First stop band of a dielectric stack of four layers

An infinite stack of period 1 has thicknesses d = 0.1, 0.3, 0.2 and 0.4 and permittivities ε = 2.25, 2, 16 and 4. Let ν be the period over the vacuum wavelength, and λ = (2πν)². At normal incidence −(p u′)′ = λ w u, with p = 1 and w = ε. Bound the edges ν₁ and ν₂ of the first gap.

Bounds are rounded outwards (lower ones down, upper ones up). Percentages come from the printed numbers, and those after “at least” are rounded down.

The edges are the two lowest antiperiodic eigenvalues λⱼ = 1/xⱼ, and by Hadamard's theorem the period's transfer matrix has (2 + tr T)/4 = Π(1 − λxⱼ). A layer with r = d/p, m = wd and φ² = λrm multiplies (u, pu′) by [[cos φ, r sin φ/φ], [−λm sin φ/φ, cos φ]]. The running product T is a power series with exact rational coefficients, shown here cut short and rounded:

through layer | r | m | T₁₁ | T₁₂ | T₂₁ | T₂₂
1 | 0.1 | 0.225 | 1 − 0.01125λ + 2.1094×10⁻⁵λ² | 0.1 − 0.000375λ | −0.225λ + 0.00084375λ² | 1 − 0.01125λ + 2.1094×10⁻⁵λ²
2 | 0.3 | 0.6 | 1 − 0.16875λ + 0.0046617λ² | 0.4 − 0.02175λ | −0.825λ + 0.045844λ² | 1 − 0.16125λ + 0.0044086λ²
3 | 0.2 | 3.2 | 1 − 0.65375λ + 0.10250λ² | 0.6 − 0.20333λ | −4.025λ + 1.1912λ² | 1 − 1.7613λ + 0.27921λ²
4 | 0.4 | 1.6 | 1 − 2.5838λ + 0.97697λ² | 1 − 1.1425λ | −5.625λ + 3.6958λ² | 1 − 3.0413λ + 1.2876λ²

The full, unrounded product has
(2 + tr T)/4 ≈ 1 − 1.40625 λ + 0.56614414 λ² − 0.089549584 λ³ + 0.0075643881 λ⁴ − 0.00039732299 λ⁵ + …

The xⱼ are the Green's operator's eigenvalues, all positive, and Newton's identities give its traces sₙ = Σ xⱼⁿ:
s₁ = Σr Σm/4 = 1×5.625/4 = 1.40625
s₂ ≈ 1.40625 s₁ − 0.56614414 × 2 ≈ 0.84525078
s₃ ≈ 1.40625 s₂ − 0.56614414 s₁ + 0.089549584 × 3 ≈ 0.66114246
s₄ ≈ 1.40625 s₃ − 0.56614414 s₂ + 0.089549584 s₁ − 0.0075643881 × 4 ≈ 0.54686936
s₅ ≈ 1.40625 s₄ − 0.56614414 s₃ + 0.089549584 s₂ − 0.0075643881 s₁ + 0.00039732299 × 5 ≈ 0.46177416

Since x₁ ≤ s₁, ν₁ ≥ 0.134 (Lyapunov, Krein). The ratio sₙ/sₙ₋₁ bounds x₁ from below, being a weighted mean of the xⱼ. Likewise the roots of (s₃ − xs₂)(s₅ − xs₄) = (s₄ − xs₃)² are Ritz values, and bound x₁ and x₂ from below. From these s₂ to s₅, x² − 1.144197x + 0.2479830 ≈ 0, so x₁ ≥ 0.85372 and x₂ ≥ 0.290. Each leaves less of s₅ for the other: x₁⁵ + x₂⁵ ≤ s₅, with x₂ ≤ x₁, gives x₁ ≤ 0.85606 and x₂ ≤ 0.384. The exact traces confirm all four. Without rounding, in terms of ν = 1/(2π√x), and ending at other traces, against a true gap of about 0.106395 (uncertified, from the roots of 2 + tr T):

last trace | ν₁ | ν₂ | share of the gap proved
1 | ≥ 0.134 | ≥ 0.189 | none
2 | [0.165, 0.206] | ≥ 0.197 | none
3 | [0.1705, 0.1800] | ≥ 0.211 | 29.1%
4 | [0.1716, 0.1740] | [0.228, 0.427] | 50.8%
5 | [0.17201, 0.17226] | [0.257, 0.296] | 79.6%
6 | [0.172074, 0.172091] | [0.2734, 0.2810] | 95.2%
7 | [0.1720789, 0.1720799] | [0.2775, 0.2789] | 99.1%
8 | [0.1720791, 0.1720793] | [0.27832, 0.27855] | 99.9%
9 | [0.1720791, 0.1720793] | [0.278448, 0.278486] | 99.98%

Nine traces take 23 ms and forbid 0.1720793 < ν < 0.278448, a band 47% as wide as its central frequency. By their upper bounds, the two edges supply at least 60% and 23% of s₁, and 94% and 5.2% of s₃. The travel time is Σ√(rm) ≈ 0.150 + 0.424 + 0.800 + 0.800, so Bragg's condition gives ν ≈ 0.230, inside the gap.